Weighted clusters for the spin-1/2 XXZ model in a field on the J₁–J₂ pyrochlore lattice, J = (1, 1), Δ = 0.5, h = 3

Spins 1/2 sit on the infinite J₁–J₂ pyrochlore lattice. Its 3D cell has four sites (A1 to A4), and A2(0,0,1) is A2 shifted by (0,0,1) cells. Each cell's 36 bonds form two symmetry classes:
class 1, J₁ = 1: A1–A2, A1–A2(0,0,1), A1–A3, A1–A3(1,0,0), A1–A4, A1–A4(0,1,0), A2–A3(1,0,0), A2–A3(0,0,−1), A2–A4(0,1,0), A2–A4(0,0,−1), A3–A4, A3–A4(−1,1,0) (first neighbours, making a connected net)
class 2, J₂ = 1: A1–A2(−1,0,0), A1–A2(0,−1,0), A1–A2(1,0,1), A1–A2(0,1,1), A1–A3(0,1,0), A1–A3(0,0,−1), A1–A3(1,−1,0), A1–A3(1,0,1), A1–A4(1,0,0), A1–A4(0,0,−1), A1–A4(−1,1,0), A1–A4(0,1,1), A2–A3, A2–A3(0,1,0), A2–A3(1,0,−1), A2–A3(1,−1,−1), A2–A4, A2–A4(1,0,0), A2–A4(0,1,−1), A2–A4(−1,1,−1), A3–A4(−1,0,0), A3–A4(0,1,0), A3–A4(−1,0,−1), A3–A4(0,1,1) (second neighbours, making a connected net)
H = Σ J (SˣᵢSˣⱼ + SʸᵢSʸⱼ + Δ SᶻᵢSᶻⱼ) − h Σ Sᶻᵢ counts each bond once, with Δ = 0.5, h = 3 and ħ = 1. Bound the ground-state energy per site, e.

Bounds are rounded outwards (lower ones down, upper ones up). Gaps and percentages come from the printed numbers.

Let t₁, t₂ be the means of ⟨SˣSˣ + SʸSʸ⟩ over each class, z₁, z₂ those of ⟨SᶻSᶻ⟩ over each class and m that of ⟨Sᶻ⟩ over the sites. Then e = 3t₁ + 6t₂ + 1.5 z₁ + 3z₂ − 3m. Let each bond take the field (1/6)|J| from each end. One bond splits by its total Sᶻ, with levels −0.625, 0.375, −1/24, 7/24. Term by term, e ≥ −9 × 0.625 = −5.6250.

Any state bounds e from above. These repeat a unit along the given cell vectors, perhaps with commuting or disjoint gates on top, so that interval arithmetic can evaluate them on the infinite lattice.
optimized unit | repeated by | e ≤
16 unentangled spins | (2,−2,2) (1,0,0) (0,1,1) | −1.1012
16 spins with 144 commuting gates exp(−iθSᶻSᶻ), one a bond, in local axes | (2,−2,2) (1,0,0) (0,1,1) | −1.1597
one 16-site cluster | (2,−2,2) (1,0,0) (0,1,1) | −1.1200
one 16-site cluster joined by four 4-site gates | (2,−2,2) (1,0,0) (0,1,1) | −1.1321

For Anderson's cluster bound, spread one cell's total couplings, 12 for t₁, 24 for t₂, 6 for z₁, 12 for z₂ and −12 for m, over the matching terms in a cluster, to make an operator W. Averaged over its symmetry copies, ⟨W⟩ = 4e in the ground state, so e ≥ λ/4 for its lowest eigenvalue λ. The weights can be tuned, and other terms added with weights that cancel over equivalent places, since neither changes that average. These are six of 50 clusters tried with tuned weights, each the best trade-off of bound and simplicity in its size range, except V, picked as a weaker contrast:
I, a triangle with two of its 33 neighbours: A1, A2, A4, A2(0,−1,0), A4(0,0,−1)
II, a triangle with four of its 33 neighbours: A1, A2, A4, A3, A3(1,0,0), A2(0,−1,0), A4(0,0,−1)
III, a triangle with six of its 33 neighbours: A1, A2, A4, A3, A3(1,0,0), A2(0,−1,0), A4(0,0,−1), A3(0,0,−1), A3(1,−1,0)
IV, a class-1 triangle with nine of its 31 neighbours: A1, A2, A4(0,1,0), A3, A3(0,1,0), A3(0,0,−1), A2(−1,0,0), A1(−1,1,0), A1(−1,0,−1), A2(−1,1,0), A4(−1,1,0), A4(−1,1,−1)
V, a class-2 triangle with nine of its 39 neighbours: A1, A2(−1,0,0), A3(0,0,−1), A2, A3, A1(−1,0,−1), A4, A4(0,1,0), A4(0,0,−1), A4(−1,1,0), A4(−1,0,−1), A4(−1,1,−1)
VI, a class-1 bond with ten of its 26 neighbours and two further sites: A1, A2, A3(1,0,0), A4(0,1,0), A3, A4, A3(0,0,−1), A4(0,0,−1), A3(0,−1,−1), A4(−1,0,−1), A2(−1,0,0), A2(0,−1,0), A1(−1,0,−1), A1(0,−1,−1)

The table has certified lower bounds on e, with the number of free weights in brackets. The gap is from a row's best bound to the best trial state's energy, relative to that energy's magnitude, 1.1597.
cluster | sites | bonds by class | equal weights | tuned weights | added pair terms | added three-site terms | gap | seconds
I | 5 | 4+4 | −2.3476 | −1.9903 (8) | none free | −1.9206 (21) | 66% | 0.1
II | 7 | 8+8 | −2.0525 | −1.7009 (17) | none free | −1.6278 (50) | 40% | 0.6
III | 9 | 12+10 | −2.1782 | −1.6330 (24) | −1.6058 (32) | −1.5286 (140) | 32% | 5
IV | 12 | 18+24 | −1.4626 | −1.4376 (2) | none free | −1.4175 (7) | 22% | 3
V | 12 | 18+18 | −1.8773 | −1.5455 (5) | −1.5331 (7) | −1.4696 (25) | 27% | 7
VI | 14 | 23+28 | −1.5419 | −1.4076 (32) | −1.4029 (46) | not run | 21% | 17
On VI, tuned weights close 35% of the gap from −1.5419 and added pair terms 1.2%.

Number the sites of I from 1 to 5. Each row's terms share its weight evenly.
for | terms | equal weight | mean in a ground state of that W | tuned weight
t₁ | 1–2, 1–3 | 6 | 0.007 | 8.18
t₁ | 2–5, 3–4 | 6 | −0.205 | 3.82
t₂ | 1–4, 1–5 | 12 | −0.014 | 15.64
t₂ | 2–3 | 6 | −0.448 | 1.94
t₂ | 4–5 | 6 | −0.445 | 6.42
z₁ | 1–2, 1–3 | 3 | 0.006 | 4.83
z₁ | 2–5, 3–4 | 3 | −0.065 | 1.17
z₂ | 1–4, 1–5 | 6 | −0.007 | 10.25
z₂ | 2–3 | 3 | −0.208 | 0.45
z₂ | 4–5 | 3 | −0.210 | 1.3
m | 1 | −2.4 | 0.494 | −5.53
m | 2, 3 | −4.8 | 0.018 | −2.27
m | 4, 5 | −4.8 | −0.014 | −4.2
Equal weights let t₂ be −0.448 on 2–3 but −0.014 on the equivalent 1–4. Tuning gives these two terms the weights 1.9 and 7.8, and both means become −0.161 in a mixture of the tuned W's lowest states. For total Sᶻ = −1/2, 1/2, 3/2, 5/2, W's lowest levels are −7.9568, −7.9621, −7.9625, −1.5000, and no other sector goes below the least of them. With these rounded weights, interval Cholesky factorization proves W ≥ −7.9626, so e ≥ −1.9907. The table's −1.9903 comes from a separate certificate, with the weights tuned to seven decimals.

The best lower bound is the table's entry for VI with added pair terms, whose certificate isn't printed. So −1.4029 ≤ e ≤ −1.1597, which is 0.0585 to 0.3017 below the unentangled state's −1.1012.
uncertified mean | optimum of cluster VI | best trial state | difference × coefficient in e
t₁ | −0.0469 | −0.0341 | 0.0384
t₂ | −0.1220 | −0.1031 | 0.1134
z₁ | 0.0124 | 0.0265 | 0.0212
z₂ | −0.0298 | 0.0206 | 0.1512
m | 0.1532 | 0.1802 | −0.0810
The last column adds up to 0.2432, which is cluster VI's gap.

Retuning cluster IV, without added terms, at other values of h gives these bounds, beside some of its uncertified means:
h | e ≥ | m
0 | −1.2667 | 0.00
1 | −1.2667 | 0.00
2 | −1.3170 | 0.08
4 | −1.6072 | 0.20
5 | −1.8333 | 0.25
7 | −2.4594 | 0.33
Used as a trial state at another h, the original ground state has energy e + (−m)(h − 3), which can't be below that row's bound. Since e ≤ −1.1597, h = 7 gives m ≤ (−2.4594 + 1.1597)/(−4) ≤ 0.325 and h = 0 gives m ≥ (−1.2667 + 1.1597)/3 ≥ −0.036.